61 particles with the Riesz repulsion 1/r⁶ in a periodic 2D cell

61 identical classical particles lie in a periodic cell of area 61, which is a square. They and their images interact by v(r) = 1/r⁶. Enclose e₀, the least value of the energy per particle e.

Bounds, including those on the frustration, are rounded outwards (lower ones down, upper ones up). Gaps come from the printed bounds.

The edges are 7.81, 7.81, and the wave exp(2πik·x) with indices (n₁ n₂) has k² = q/61, where q = n₁² + n₂². Take Ewald's split v = s + w with s = ∫ exp(−τr²) τ² dτ/Γ(3) over τ > π, and let a hat denote the Fourier transform. Then e = b + ½ Σ s(r) + ½ Σ m ŵ(k). The first sum is over a particle's partners and images, averaged over particles, and the second over k ≠ 0, with m = |Σ exp(2πik·x)|²/3721. The constant is b = [ŵ(0) − w(0)]/2 = 1.29193. Both sums are nonnegative, so e₀ ≥ 1.291.

A Bravais lattice fits if its reciprocal basis has integer indices with determinant ±61. The best found are:
basis | q | first three r (partners) | ½ Σ s | ½ Σ m ŵ | e, at most
(1 8) (8 3) | 65, 73 | 1.032 (2), 1.094 (2), 1.101 (2) | 0.5997 | 0.2017 | 2.0934
(6 5) (5 −6) | 61, 61 | 1 (4), 1.414 (4), 2 (4) | 0.7971 | 0.2404 | 2.330
(7 −3) (4 7) | 58, 65 | 0.975 (2), 1.032 (2), 1.337 (2) | 0.8018 | 0.2405 | 2.335
(7 2) (1 9) | 53, 82 | 0.932 (2), 1.159 (2), 1.18 (2) | 0.897 | 0.252 | 2.441
None of 304 numerical descents beats the first.

Following Delsarte and Yudin, move a function g(x) = Σ g_k cos(2πk·x)/61 from the first sum to the second. Both stay nonnegative if g lies below s summed over images and g_k ≥ −ŵ(k), and the bound rises by [g₀ − g(0)]/2. Linear programs find g, and Taylor bounds on boxes prove the inequality. Gaps are relative to the 0.801 between b and the upper bound. Unused waves have g_k = 0, so their ½ Σ m ŵ is dropped, which is listed for the best trial on the same scale. The relaxed (dual) optimum can give an unused wave an impossible m ≤ −0.002, and the first with k² < 5.5 is named.
q up to | waves | lower bound | gap | dropped | violated | seconds
20 | 68 | 1.395 | 87% | 25% | m(4 3) = −0.35 | 0.1
41 | 136 | 1.747 | 43% | 25% | m(6 3) = −0.37 | 0.2
68 | 220 | 1.868 | 28% | 14% | m(7 6) = −0.094 | 0.7
136 | 428 | 2.0656 | 3.5% | under 0.1% | m(11 4) = −0.21 | 1.2
205 | 656 | 2.0749 | 2.3% | under 0.1% | m(13 7) = −0.072 | 2.0
306 | 972 | 2.0752 | 2.3% | under 0.1% | m(13 12) = −0.057 | 2.3
So 2.0752 ≤ e₀ ≤ 2.0934.

Some waves of the best certificate, with m averaged over those related by symmetry (uncertified; 0 means zero within the solvers' tolerance):
indices | number | q | k | ŵ | ŵ + g_k | m, relaxed | m, trial
(1 0) | 4 | 1 | 0.128 | 7.03 | 11.7 | 0 | 0
(1 1) | 4 | 2 | 0.181 | 6.42 | 10.8 | 0 | 0
(2 0) | 4 | 4 | 0.256 | 5.40 | 9.28 | 0 | 0
(5 5) | 4 | 50 | 0.905 | 0.231 | 0.160 | 0 | 0
(7 1) | 8 | 50 | 0.905 | 0.231 | 0.153 | 0 | 0
(6 4) | 8 | 52 | 0.923 | 0.204 | 0.119 | 0 | 0
(7 2) | 8 | 53 | 0.932 | 0.191 | 0.106 | 0 | 0
(7 3) | 8 | 58 | 0.975 | 0.141 | 0.046 | 0 | 0
(6 5) | 8 | 61 | 1.000 | 0.117 | 0.021 | 0 | 0
(8 0) | 4 | 64 | 1.024 | 0.0975 | 0 | 0.0044 | 0
(7 4) | 8 | 65 | 1.032 | 0.0917 | 0.0054 | 0 | 0
(8 1) | 8 | 65 | 1.032 | 0.0917 | 0 | 0.0083 | 0.25
(8 2) | 8 | 68 | 1.056 | 0.0765 | 0 | 0.35 | 0
(6 6) | 4 | 72 | 1.086 | 0.0601 | 0 | 0.40 | 0
(8 3) | 8 | 73 | 1.094 | 0.0566 | 0 | 0.10 | 0.25
(7 5) | 8 | 74 | 1.101 | 0.0533 | 0 | 0.057 | 0.25
(8 4) | 8 | 80 | 1.145 | 0.0373 | 0.0057 | 0 | 0
(9 0) | 4 | 81 | 1.152 | 0.0351 | 0 | 0.065 | 0
(9 1) | 8 | 82 | 1.159 | 0.0331 | 0.00068 | 0 | 0
(7 6) | 8 | 85 | 1.180 | 0.0277 | 0.017 | 0 | 0
(13 6) | 8 | 205 | 1.833 | 3.02×10⁻⁵ | 0.00084 | 0 | 0.25
Over all waves, and from unrounded values, the trial's ½ Σ (ŵ + g_k) m is 9% of the gap, with 5% from (13 6), and its pairs' s − g is the rest.

The infinite triangular crystal has e = 2.07063. This cell provably frustrates it, by between 0.0045 and 0.023 per particle.